Band minimum with Rashba spin–orbit coupling, in a square lattice with plane group p4

A spin-½ particle in the infinite plane has H = p² + 1.5 p₁σy − 1.5 p₂σx + V, where p₁ and p₂ are the components of −i∇ along ∇x and across it (on the side of ∇y), and

V = −0.8 C₁ − C₂
C₁ = cos(2x − y) + cos(x + 2y)
C₂ = cos 2x cos 2y

Lengths are in units of a/2π and energies of (2πħ/a)²/2m, for a square of side a. Reciprocal vectors G = (h, j) have integer entries, and |G|² = h² + j². Bound its least energy E₁ over all Bloch vectors.

Bounds are rounded outwards (lower ones down, upper ones up), and squared distances are rounded up. Percentages come from the printed numbers.

Term by term, V ≥ v = −(0.8×2 + 1×1) = −2.6. First bound E₀, the least energy of p² + V, whose eigenfunction is positive and so fully symmetric.

function | t = p² | mean square
f₁ = 1 | 0 | 1
f₂ = cos x + cos y | 1 | 1
f₃ = cos(2x − y) + cos(x + 2y) | 5 | 1
f₄ = cos 2x cos 2y | 8 | 1/4
f₅ = cos 3x + cos 3y | 9 | 1
f₆ = cos(3x + y) + cos(x − 3y) | 10 | 1
f₇ = cos(4x + y) + cos(x − 4y) | 17 | 1
f₈ = cos(4x − 2y) + cos(2x + 4y) | 20 | 1
f₉ = cos(4x − 3y) + cos(3x + 4y) | 25 | 1

C₁f₁ = f₃
C₂f₁ = f₄
Vf₁ = −0.8 f₃ − f₄
C₁f₃ = f₁ + f₆ + (1/2) f₈
C₂f₃ = (1/4) f₂ + (1/4) f₅ + (1/4) f₇ + (1/4) f₉
Vf₃ = −0.8 f₁ − 0.25 f₂ − 0.25 f₅ − 0.8 f₆ − 0.25 f₇ − 0.4 f₈ − 0.25 f₉

Orthogonal to f₁ and f₃, p² + V ≥ t + v ≥ 1 − 2.6 = −1.6. So E = −1.611 is a lower bound if the Schur complement of p² + V − E on f₁ and f₃ is nonnegative. Each other function lowers that by at most the product of its couplings over t + v − E, which leaves [[a, b], [b, c]], with
a = 1.611 − 0.25/7.011 ≥ 1.5753
c = 6.611 − 0.0625/0.011 − 0.0625/8.011 − 0.64/9.011 − 0.0625/16.011 − 0.16/19.011 − 0.0625/24.011 ≥ 0.8354
b = −0.8
As a > 0 and ac ≥ b², E₀ ≥ −1.611. From above, f₁ + u f₃ has energy (−1.6 u + 5 u²)/(1 + u²), and u = 0.16 gives E₀ ≤ −0.124. More functions give −0.1621 ≤ E₀ ≤ −0.1620.

Without V the least energy is min [p² − 1.5 |p|] = −0.5625, so E₁ ≥ −3.163. Multiplying the minimizing spinor plane wave by that eigenfunction gives E₁ ≤ E₀ − 0.5625 ≤ −0.724. Completing squares, H = (p₁ + 0.75σy)² + (p₂ − 0.75σx)² − 1.125 + V. A gauge field, even a matrix one, can't bring the kinetic energy below that of the spinor's modulus, so this diamagnetic inequality gives E₁ ≥ E₀ − 1.125 ≥ −1.288. Or give a share s of p² to the spin terms and the rest to V, and add the two parts' least energies. These rows include the best of s = 0.1, 0.2, …, 0.9:

s | spin part ≥ | lattice part ≥ | E₁ ≥
0.4 | −1.407 | −0.284 | −1.691
0.6 | −0.938 | −0.488 | −1.426
0.8 | −0.704 | −0.993 | −1.697

V's symmetries, with the spin turned to match, and time reversal leave 1/4 of the zone, a triangle with corners Γ = (0, 0), M = (1/2, 1/2) and M′ = (1/2, −1/2). Keep 218 spinor waves, and use H ≥ p² − 1.5 |p| − 2.6 on the rest, with |p| ≥ |G| − max |k|, in a Schur complement at energy 0.5, to get a lower matrix. Cut the domain into cells, and let μ be the lower matrix's least eigenvalue at k, which is at most the lowest band there. For any point c, μ − |k − c|² is concave in k, so its least value at the corners bounds the whole cell. With rounded entries, eight triangles give E₁ ≥ −0.836:

corners | μ there | c | squared distance to c | least difference
Γ, (1/4, 1/4), (1/2, 0) | −0.776, −0.804, −0.754 | (0.23, 0.08) | 0.060, 0.030, 0.080 | −0.836
Γ, (1/2, 0), (1/4, −1/4) | −0.776, −0.754, −0.804 | (0.23, −0.08) | 0.060, 0.080, 0.030 | −0.836
(1/4, −1/4), (1/2, −1/4), (3/8, −3/8) | −0.804, −0.799, −0.807 | (0.36, −0.27) | 0.013, 0.020, 0.012 | −0.819
(1/4, −1/4), (1/2, 0), (1/2, −1/4) | −0.804, −0.754, −0.799 | (0.36, −0.22) | 0.013, 0.068, 0.021 | −0.822
(1/4, 1/4), (3/8, 3/8), (1/2, 1/4) | −0.804, −0.807, −0.799 | (0.36, 0.27) | 0.013, 0.012, 0.020 | −0.819
(1/4, 1/4), (1/2, 1/4), (1/2, 0) | −0.804, −0.799, −0.754 | (0.36, 0.22) | 0.013, 0.021, 0.068 | −0.822
(3/8, −3/8), (1/2, −1/4), M′ | −0.807, −0.799, −0.803 | (0.48, −0.38) | 0.012, 0.018, 0.015 | −0.819
(3/8, 3/8), M, (1/2, 1/4) | −0.807, −0.803, −0.799 | (0.48, 0.38) | 0.012, 0.015, 0.018 | −0.819

Ritz's value at (27/64, 25/64), found by the bisection below, gives E₁ ≤ −0.80711. The slack is the distance to the best upper bound, as a share of E₀ − E₁ ≈ 0.645. Now bisect the worst cell repeatedly, each half keeping its parent's bound if that is better. Here the corner values and distances aren't rounded.

method | E₁ ≥ | slack | time
diamagnetic | −1.288 | 75% | –
sharing, s = 0.6 | −1.426 | 96% | –
one triangle | −1.053 | 38% | 55 ms
eight triangles | −0.834 | 4.2% | 0.6 s
30 triangles | −0.8114 | 0.67% | 2.2 s
120 triangles | −0.80725 | 0.022% | 9.7 s

So −0.80725 ≤ E₁ ≤ −0.80711. At Γ the band is at least −0.776, so the minimum isn't there. The spin terms gain between 1.14 and 1.15 times what they do without V. At other couplings:

spin–orbit terms times | E₀ − E₁ | without V | a near-best k
0.5 | [0.152, 0.153] | 0.141 | (0.33, 0.20)
1 | [0.645, 0.646] | 0.563 | (0.42, 0.39)
1.5 | [1.519, 1.520] | 1.266 | (0.30, 0.17)